Ground-state bootstrap of coupled anharmonic modes

On the whole of ℝ², with ħ = 1, H = 0.5p_x² + 0.25p_y² + V and
  V = −x² + x⁴ − 0.5y² + y⁴ + 2x²y − 0.25xy³.
Bound the ground energy E₀ on both sides.

Bounds, including derived ones, are rounded outwards (lower ones down, upper ones up). Widths, growth factors and percentages come from the printed numbers, and keep two significant digits.

The partial derivatives of V are
  V_x = 4x³ − 0.25y³ + 4xy − 2x
  V_y = −0.75xy² + 4y³ + 2x² − y
Stationarity, ⟨[H, O]⟩ = 0, gives
  O = xp_x: ⟨p_x²⟩ = 4⟨x⁴⟩ − 0.25⟨xy³⟩ + 4⟨x²y⟩ − 2⟨x²⟩
  O = yp_y: ⟨p_y²⟩ = −1.5⟨xy³⟩ + 8⟨y⁴⟩ + 4⟨x²y⟩ − 2⟨y²⟩
  O = p_x: 4⟨x³⟩ − 0.25⟨y³⟩ + 4⟨xy⟩ − 2⟨x⟩ = 0
  O = p_y: −0.75⟨xy²⟩ + 4⟨y³⟩ + 2⟨x²⟩ − ⟨y⟩ = 0
So E₀ = ⟨ε⟩, with ε = 3x⁴ − 0.75xy³ + 3y⁴ + 5x²y − 2x² − y².

Every state has ⟨O†O⟩ ≥ 0, and the ground state also has ⟨O†[H, O]⟩ ≥ 0, as O cannot lower its energy. For O = ∂_x + W, with a polynomial W, these are ⟨P⟩ ≥ 0 and ⟨N⟩ ≥ 0, where
  P = xV_x + W² − W_x, N = ½V_xx − 2WV_x + 0.5W_x² + 0.25W_y², and likewise in the other variables, with their own ⟨p²⟩ from above as the first term of P.

From below:
  O = ∂_x + 0.4x − 0.5y − 0.2x² + 0.1xy − 0.1y²: P₁ = 4.04x⁴ − 0.04x³y + 0.05x²y² − 0.27xy³ + 0.01y⁴ − 0.16x³ + 4.28x²y − 0.18xy² + 0.1y³ − 1.84x² − 0.4xy + 0.25y² + 0.4x − 0.1y − 0.4
  O = ∂_y + 1 + 1.1y + x² + 0.2xy − 1.7y²: P₂ = x⁴ + 0.4x³y − 3.36x²y² − 2.18xy³ + 10.89y⁴ + 6.2x²y + 0.44xy² − 3.74y³ + 2x² + 0.4xy − 4.19y² − 0.2x + 5.6y − 0.1
  ε − 0.5P₁ − 0.25P₂ = 0.73x⁴ − 0.08x³y + 0.815x²y² − 0.07xy³ + 0.2725y⁴ + 0.08x³ + 1.31x²y − 0.02xy² + 0.885y³ − 1.58x² + 0.1xy − 0.0775y² − 0.15x − 1.35y + 0.225
This equals −0.75 + vᵀGv, where the positive pivots of G's Gaussian elimination show that it is a sum of squares:
  v = (y², xy, x², y, x, 1), G = [0.2725, −0.035, 0.379, 0.4425, 0.0217, −0.422; −0.035, 0.057, −0.04, −0.0317, 0.0288, 0.0245; 0.379, −0.04, 0.73, 0.6262, 0.04, −0.813; 0.4425, −0.0317, 0.6262, 0.7665, 0.0255, −0.675; 0.0217, 0.0288, 0.04, 0.0255, 0.046, −0.075; −0.422, 0.0245, −0.813, −0.675, −0.075, 0.975], pivots ≈ 0.27, 0.053, 0.20, 0.036, 0.0076, 0.032
Hence E₀ ≥ −0.75.

From above:
  O = ∂_x + 2.3x − 0.1y: N₃ = −18.4x⁴ + 0.8x³y + 1.15xy³ − 0.05y⁴ − 18.4x²y + 0.8xy² + 15.2x² − 0.4xy + 2y + 1.6475
  O = ∂_y − 0.1x + 3.5y: N₄ = −0.15x²y² + 6.05xy³ − 28y⁴ + 0.4x³ − 14x²y − 0.95xy + 13y² + 2.5675
  −ε − 0.17N₃ − 0.15N₄ + 0.01V_x + 0.23V_y = 0.128x⁴ − 0.136x³y + 0.0225x²y² − 0.353xy³ + 1.2085y⁴ − 0.02x³ + 0.228x²y − 0.3085xy² + 0.9175y³ − 0.124x² + 0.2505xy − 0.95y² − 0.02x − 0.57y − 0.6652
This equals −1.14 + vᵀGv:
  v = (y², xy, x², y, x, 1), G = [1.2085, −0.1765, −0.05, 0.45875, −0.013, −0.61; −0.1765, 0.1225, −0.068, −0.14125, 0.047, 0.15; −0.05, −0.068, 0.128, 0.067, −0.01, −0.089; 0.45875, −0.14125, 0.067, 0.27, −0.02475, −0.285; −0.013, 0.047, −0.01, −0.02475, 0.054, −0.01; −0.61, 0.15, −0.089, −0.285, −0.01, 0.4748], pivots ≈ 1.2, 0.097, 0.067, 0.027, 0.023, 0.020
Hence E₀ ≤ 1.14.

Give weight 1 to x and y and weight 2 to each momentum. Both conditions, for all O up to a total weight, and stationarity, for products of two such O, form a semidefinite program in the moments. Its least and greatest ⟨H⟩ bound E₀, and its duals are checked exactly. The width between the bounds is relative to the zero-point energy, E₀ − min V ≈ 2.40.

constraints | free moments | lower | upper | width | seconds
⟨V⟩ with position moments only | 14 | −2.1304 | none | — | 0.01
weight 2, without ⟨O†[H, O]⟩ ≥ 0 | 11 | −0.63 | none | — | 0.02
weight 2 (8 operators) | 17 | −0.63 | 0.94 | 0.65 | 0.04
weight 3 (16 operators) | 35 | 0.219 | 0.56 | 0.14 | 0.1
weight 4 (30 operators) | 52 | 0.2702 | 0.328 | 0.024 | 0.5
weight 5 (50 operators) | 85 | 0.271294 | 0.27176 | 1.9×10⁻⁴ | 3
weight 6 (80 operators) | 115 | 0.27131075 | 0.2713129 | 9.0×10⁻⁷ | 13
weight 7 (120 operators) | 167 | 0.27131094 | 0.27131096 | 8.3×10⁻⁹ | 80

Trial states give E₀ ≤ 0.39 (Hartree product) and E₀ ≤ 0.27131095 (44 oscillator states a variable). The bootstrap's upper bound passes the first at weight 4.

With constraints left out at weight 5, each bound's distance from the opposite end of the best interval, [0.27131094, 0.27131095], grows by the factor in brackets:

restriction | lower | upper
no O above weight 2 mixes variables | 0.2660 (×310) | 0.44 (×380)
⟨O†[H, O]⟩ ≥ 0 only to weight 4, stationarity kept | 0.2702 (×66) | 0.328 (×130)
⟨O†O⟩ only to weight 4 | 0.27111 (×12) | 0.2763 (×11)
no O of weight 5 acts on x | 0.27063 (×40) | 0.308 (×82)
no O of weight 5 acts on y | 0.27098 (×20) | 0.289 (×39)

The same constraints bound other means. The further columns are uncertified.

mean of | certified at weight 5 | a loose optimum at weight 2, without ⟨O†[H, O]⟩ ≥ 0 | Hartree product state
x | [−0.3885, −0.3870] | −0.064 | −0.21
y | [−0.61796, −0.61744] | −0.85 | −0.59
x² | [0.76991, 0.77070] | 1.39 | 0.65
y² | [0.60712, 0.60764] | 0.86 | 0.52
xy | [0.3437, 0.3449] | 0.18 | 0.12
x⁴ | [1.1991, 1.2009] | 1.97 | 0.87
p_x² | [0.7577, 0.7592] | 0.20 | 0.63

The variance of y is at least 0.225, so the dipole sum rule makes its polarizability at least 8 × 0.225² ≥ 0.405. A Gaussian with variances 0.42 and 0.19, centred at (−0.06, −0.43), gives E₀ ≤ 0.538, above the best upper bound by 11% of the zero-point energy. The harmonic approximation min V + ½Σω, with min V ≈ −2.130 and ω ≈ 2.03, 3.98, gives 0.875, which is provably too high.